Delsarte–Yudin bounds for 100 particles on the sphere S⁶ with the logarithmic repulsion −ln r

N = 100 classical particles lie on the unit sphere in ℝ⁷, and r is the chord between two. The energy E sums −ln r over all 4950 pairs, and E₀ is its minimum.

Bounds are rounded outwards (lower ones down, upper ones up). Gaps come from the printed bounds, and shares of the gap are rounded so that they add up.

With t = x·y = 1 − r²/2, a pair has f(t) = −½ ln(2 − 2t). The zonal polynomials of S⁶ are P₁ = t, P₂ = (7t² − 1)/6, P₃ = (3t³ − t)/2, P₄ = (33t⁴ − 18t² + 1)/16, P₅ = (143t⁵ − 110t³ + 15t)/48, P₆ = (143t⁶ − 143t⁴ + 33t² − 1)/32, … By the addition theorem, each structure factor S_k = 1 + (1/50) Σ_pairs P_k(t) is a sum of squares. For h = Σ c_k P_k,
E = 5000 c₀ − 50 h(1) + Σ_pairs (f − h) + 50 Σ_(k≥1) c_k S_k,
so E₀ ≥ 5000 c₀ − 50 h(1) if h ≤ f and c₁, c₂, … ≥ 0.

Where should h touch f? The uniform moments are ⟨t^j⟩ = 0, 1/7, 0, 1/21, 0, 5/231, … If S₁ to S_m vanished, a particle's 99 partners would have Σ t^j = 100⟨t^j⟩ − 1 = −1, 93/7, −1, 79/21, −1, 269/231, … up to j = m. Rule m, the Gauss or Radau quadrature for these sums, puts w partners at each root t of a polynomial. As f's derivatives are nonnegative, its Hermite interpolant there is an h ≤ f. Each has c_k ≥ 0, and proves E₀ ≥ 50 Σ w f. The last column is the rule's own 1 + Σ w P_(m+1)(t), which no real configuration can make negative. All entries are calculated from the unrounded t and w.
m | polynomial | t (w) | f(t) | lower bound | S_(m+1)
1 | 99t + 1 | −0.010 (99) | −0.3516 | −1741 | −15
2 | (t + 1)(343t − 43) | −1 (11.92), 0.125 (87.08) | −0.6931, −0.2796 | −1630.5 | −16
3 | 322t² + 21t − 43 | −0.399 (46.46), 0.334 (52.54) | −0.5146, −0.1431 | −1571.6 | −4.0
4 | (t + 1)(387t² − 44t − 43) | −1 (2.39), −0.281 (54.36), 0.395 (42.24) | −0.6931, −0.4705, −0.09532 | −1563.21 | −3.2
5 | 195t³ + 63t² − 51t − 7 | −0.643 (14.34), −0.125 (51.65), 0.445 (33.01) | −0.5948, −0.4056, −0.05191 | −1559.812 | 0.48
At m = 6 the rule needs w = −0.67 at t = −1. Rule 5 has S₇ = 3.2, S₈ = 1.6, S₉ = −0.71, S₁₀ = 0.79, S₁₁ = 1.6.

For an explicit h of degree 5, round the nodes to −0.65, −0.65, −0.15, −0.15, 0.45, 0.45 (doubled where h is tangent). Calculated unrounded and shown to 6 decimals, f's divided differences are
order 0: −0.596961, −0.596961, −0.416455, −0.416455, −0.047655, −0.047655
order 1: 0.30303, 0.361013, 0.434783, 0.614666, 0.909091
order 2: 0.115966, 0.147539, 0.299805, 0.490709
order 3: 0.063145, 0.138424, 0.318172
order 4: 0.068436, 0.163407
order 5: 0.086337
h = −0.596961 + 0.30303(t + 0.65) + 0.115966(t + 0.65)² + 0.063145(t + 0.65)²(t + 0.15) + 0.068436(t + 0.65)²(t + 0.15)² + 0.086337(t + 0.65)²(t + 0.15)²(t − 0.45)
= −0.346713 + 0.498214t + 0.245697t² + 0.182571t³ + 0.167724t⁴ + 0.086337t⁵
= −0.303626 + 0.572152 P₁ + 0.289014 P₂ + 0.16599 P₃ + 0.081321 P₄ + 0.02898 P₅.
Here f − h = (t + 0.65)²(t + 0.15)²(t − 0.45)² f⁽⁶⁾(ξ)/720 ≥ 0, h(1) = 0.833831 and E₀ ≥ −1559.83.

Rule 5 violates S₉ ≥ 0. Linear programs go further, with h ≤ f proved in interval arithmetic.
degree | k > 5 held at S_k ≈ 0 | nearest shells t (w) with w ≥ 0.01, uncertified | lower bound | next S_k ≤ −0.002 (k ≤ 20) | seconds
9 | 9 | −0.433 (13.1), −0.086 (45.94), 0.451 (31.82) | −1559.644 | – | 0.04

The best of 541 numerical descents has, numerically, 30 kinds of site, with t from −0.919 to 0.622. Its verified energy gives −1559.644 ≤ E₀ ≤ −1559.092. Random positions average −1492.33, so the correlation energy (the amount that the upper bound saves) is 66.76. Relative to the correlation energy, the gap is 272% at degree 1, 107% at 2, 19% at 3, 6.2% at 4, 1.1% at 5 and 0.83% at 9.

Of the remaining gap of 0.552, Σ (f − h) supplies 66.2% (all shares are uncertified, and from unrounded values). Here the trial's pairs are assigned to the relaxed optimum's nearest shell in t:
r | partners, relaxed | partners, trial | share of gap
1.048 | 31.8 | 33.86 | 50.4%
1.474 | 45.9 | 40.56 | 7.6%
1.693 | 13.1 | 15.6 | 1.5%
1.845 | 8.13 | 8.98 | 6.7%
The S_k supply 33.8%. Forbidding P_k at degree 9 adds the last column to the relative gap. A 0 means zero within the solvers' tolerance.
k | c_k | relaxed S_k | trial S_k | share of gap | loss
1 | 0.572 | 0 | 0 | 0% | 1700%
2 | 0.289 | 0 | 6.6×10⁻⁵ | 0.2% | 239%
3 | 0.166 | 0 | 0.00069 | 1.0% | 88%
4 | 0.0815 | 0 | 0.0085 | 6.3% | 16%
5 | 0.0295 | 0 | 0.037 | 9.9% | 4.6%
6 | 0 | 0.75 | 1.1 | 0% | 0
7 | 0 | 2.7 | 2.3 | 0% | 0
8 | 0 | 1.5 | 1.2 | 0% | 0
9 | 0.00529 | 0 | 0.34 | 16.4% | 0.25%

No slack term can exceed the gap, so a ground state has every r ≥ 0.27 (by interval bounds on the last f − h; the trial's least is 0.870) and S₁ ≤ 0.552/(50c₁) ≤ 0.020, or |Σx| ≤ 1.5.